Moment hierarchy for the spin-1/2 XY model on the stacked square-hexagon-dodecagon lattice, J = (1, 1, 1, 1)

Spins 1/2 with Pauli matrices X, Y, Z sit on the infinite stacked square-hexagon-dodecagon lattice (identical layers directly above each other). Its 3D cell has twelve sites (A1 to A12), and A10(−1,1,0) is A10 shifted by (−1,1,0) cells. Each cell's 30 bonds form four symmetry classes:
class 1, J₁ = 1: A1–A4, A2–A3, A5–A6, A7–A9, A8–A11, A10–A12 (in a layer, making dimers)
class 2, J₂ = 1: A1–A2, A3–A4, A5–A11, A6–A8, A7–A10, A9–A12 (in a layer, making dimers)
class 3, J₃ = 1: A1–A5, A2–A10(−1,1,0), A3–A8(0,1,0), A4–A9, A6–A7, A11–A12(−1,0,0) (in a layer, making dimers)
class 4, J₄ = 1: A1–A1(0,0,1), A2–A2(0,0,1), A3–A3(0,0,1), A4–A4(0,0,1), A5–A5(0,0,1), A6–A6(0,0,1), A7–A7(0,0,1), A8–A8(0,0,1), A9–A9(0,0,1), A10–A10(0,0,1), A11–A11(0,0,1), A12–A12(0,0,1) (between layers, making chains)
H = Σ J (XᵢXⱼ + YᵢYⱼ) counts each bond once. Bound the ground-state energy per site, e.

Bounds and proved ranges are rounded outwards (lower ends down, upper ends up). Gaps and percentages come from the printed numbers.

Let t₁, t₂, t₃, t₄ be the means of ⟨XX + YY⟩ over each class. Then e = 0.5 t₁ + 0.5 t₂ + 0.5 t₃ + t₄. Averaged over spin rotations about z, a bond has ⟨XX⟩ = ⟨YY⟩ = t/2. Squares give a first bound. Products are symmetrized, so that anticommuting strings cancel, and a string outside H is bounded by ±1.
Call A1 site 0 and A4, A2, A5, A1(0,0,1), A1(0,0,−1) sites 1 to 5, with T₁ = X₀X₁+Y₀Y₁, T₂ = X₀X₂+Y₀Y₂, T₃ = X₀X₃+Y₀Y₃ and T₄ = X₀X₄+X₀X₅+Y₀Y₄+Y₀Y₅. For V = 7.7 + T₁ + T₂ + T₃ + T₄,
  0 ≤ V² = 59.29 + 15.4 T₁ + 15.4 T₂ + 15.4 T₃ + 15.4 T₄ + T₁² + 2T₁T₂ + 2T₁T₃ + 2T₁T₄ + T₂² + 2T₂T₃ + 2T₂T₄ + T₃² + 2T₃T₄ + T₄².
On average T₁ = t₁, T₂ = t₂, T₃ = t₃, T₄ = 2t₄, T₁² ≤ 4, T₁T₂ ≤ 2, T₁T₃ ≤ 2, T₁T₄ ≤ 4, T₂² ≤ 4, T₂T₃ ≤ 2, T₂T₄ ≤ 4, T₃² ≤ 4, T₃T₄ ≤ 4 and T₄² ≤ 12, so 15.4 t₁ + 15.4 t₂ + 15.4 t₃ + 30.8 t₄ ≥ −119.29.
Multiplying by 0.03247 gives e ≥ −3.87335 + R, with the remainder R = −0.00004 t₁ − 0.00004 t₂ − 0.00004 t₃ − 0.00008 t₄ (rounded away from zero). Since t₁ ≤ 2, t₂ ≤ 2, t₃ ≤ 2 and t₄ ≤ 2, R ≥ −0.0004. So e ≥ −3.8738.

Any state bounds e from above. These repeat a unit along the given cell vectors, perhaps with commuting or disjoint gates on top, so that interval arithmetic can evaluate them on the infinite lattice.
optimized unit | repeated by | e ≤
24 unentangled spins | (1,0,0) (0,1,0) (0,0,2) | −2.5 + 10⁻⁶
24 spins with 60 commuting gates exp(−iθSᶻSᶻ), one a bond, in local axes | (1,0,0) (0,1,0) (0,0,2) | −2.6505
one 14-site and one 10-site cluster | (1,0,0) (0,1,0) (0,0,2) | −2.5990
one 14-site and one 10-site cluster joined by four 4-site and four 2-site gates | (1,0,0) (0,1,0) (0,0,2) | −2.6440

The matrix ⟨P†Q⟩ over any list of operators is positive semidefinite in every state. A ground state averaged over symmetries keeps its energy, so entries can be equated under translations and 24 point operations, and many vanish or coincide by spin symmetries and time reversal. Optimizing over the remaining entries, or moments, is a semidefinite program, whose dual certificate is verified in interval arithmetic. The list is centred on A1, with 1 included, and reach is the sum of an operator's sites' distances from the centre, in bonds. For example, with A1, A4, A2, A5 as sites 0 to 3, the matrix's real part includes
P \ Q | X₀ | X₁ | X₂ | iZ₀Y₂ | iZ₀Y₃
X₀ | 1 | (1/2)t₁ | (1/2)t₂ | (1/2)t₂ | (1/2)t₃
X₁ | (1/2)t₁ | 1 | ⟨X₁X₂⟩ | 0 | 0
X₂ | (1/2)t₂ | ⟨X₁X₂⟩ | 1 | −⟨Z₀Z₂⟩ | 0
iZ₀Y₂ | (1/2)t₂ | 0 | −⟨Z₀Z₂⟩ | 1 | ⟨Y₂Y₃⟩
iZ₀Y₃ | (1/2)t₃ | 0 | 0 | ⟨Y₂Y₃⟩ | 1

rung | operators added (how many) | moments | e ≥ | relative gap to −2.6505 | uncertified t₁, t₂, t₃, t₄ | seconds
1 | X, Y, Z to reach 1 (18); H's own bond strings to reach 1 (10) | 22 | −3.5356 | 33% | −1.41, −1.41, −1.41, −1.41 | <0.1
2 | X, Y, Z to reach 2 (57); H's own bond strings to reach 3 (50) | 242 | −3.5356 | 33% | −1.41, −1.41, −1.41, −1.41 | <0.1
3 | other Pauli strings on bonds to reach 1 (35) | 288 | −2.8626 | 8.0% | −1.15, −1.15, −1.15, −1.15 | <0.1
4 | products of spins two steps apart to reach 2 (207) | 1321 | −2.7726 | 4.6% | −1.11, −1.11, −1.11, −1.11 | 1
5 | three-spin products to reach 2 (270) | 1321 | −2.7654 | 4.3% | −1.11, −1.11, −1.10, −1.11 | 2
6 | X, Y, Z to reach 3 (132); other Pauli strings on bonds to reach 3 (175) | 3420 | −2.7312 | 3.0% | −1.09, −1.09, −1.09, −1.09 | 12
Three-spin products live on connected triples.

Starting from rung 5's −2.7654, each group of operators is either dropped or extended by one shell, and the extensions' gains were used to choose rung 6:
operators | e ≥ if dropped | next reach (how many) | moments | e ≥ if extended
X, Y, Z | −2.7654 | 3 (132) | 2662 | −2.7404
H's own bond strings | −2.7660 | 5 (140) | 2596 | −2.7599
other Pauli strings on bonds | −2.7677 | 3 (175) | 2751 | −2.7538
products of spins two steps apart | −2.8377 | not run | – | –
three-spin products | −2.7726 | 3 (810) | 2751 | −2.7488
Dropping products of spins two steps apart costs most, 0.0723 or 63% of that rung's gap. Of the extensions that were run, that of X, Y, Z gains most, 0.025 or 22% of that rung's gap. Adding other Pauli strings on bonds gained 0.673 at first, but only 0.0023 of that is lost by dropping them now.

Rung 6 raises the −3.8738 worked out above to −2.7312, with a separate certificate that isn't printed. So −2.7312 ≤ e ≤ −2.6505, which is 0.1505 to 0.2312 below the unentangled state's −2.5. Quantum Monte Carlo on 3072 sites at temperature 1/10 gives an uncertified −2.6767 ± 0.0007, 68% of the way from the lower bound to the upper. Minimizing and maximizing a mean under rung 5 and e ≤ −2.6505 bounds it too.
symmetry-averaged mean | rung 6, uncertified | best trial state | proved range
t₁ | −1.094 | −1.060 | −1.388 to −0.743
t₂ | −1.094 | −1.060 | −1.390 to −0.742
t₃ | −1.087 | −1.060 | not run
t₄ | −1.094 | −1.060 | −1.246 to −0.879
XX on A1–A4(0,0,1) (2 steps) | 0.486 | not run | 0.318 to 0.573
XX on A1–A5(0,0,1) (2 steps) | 0.485 | not run | 0.312 to 0.573
XX on A1–A3(0,0,1) (3 steps) | −0.479 | not run | −0.616 to −0.172
XX on A1–A4(0,0,2) (3 steps) | −0.475 | not run | not run
XX on A1–A7(0,0,1) (4 steps) | 0.486 | not run | not run

At other values of J₂, rung 5 and a state with commuting gates, its repeating unit and angles chosen afresh for each row, give these bounds, beside the rung's uncertified means:
J₂ | e ≥ | e ≤ | relative gap | t₁ | t₂ | t₃ | t₄ | XX on A1–A4(0,0,1)
0.25 | −2.3809 | −2.2739 | 4.7% | −1.13 | −0.91 | −1.13 | −1.13 | 0.49
0.5 | −2.5014 | −2.3947 | 4.5% | −1.13 | −1.00 | −1.13 | −1.13 | 0.49
0.75 | −2.6301 | −2.5202 | 4.4% | −1.12 | −1.06 | −1.11 | −1.12 | 0.49
1.25 | −2.9068 | −2.7852 | 4.4% | −1.10 | −1.15 | −1.09 | −1.09 | 0.49
1.5 | −3.0539 | −2.9245 | 4.4% | −1.08 | −1.20 | −1.07 | −1.08 | 0.48
2 | −3.3639 | −3.2162 | 4.6% | −1.05 | −1.28 | −1.03 | −1.04 | 0.47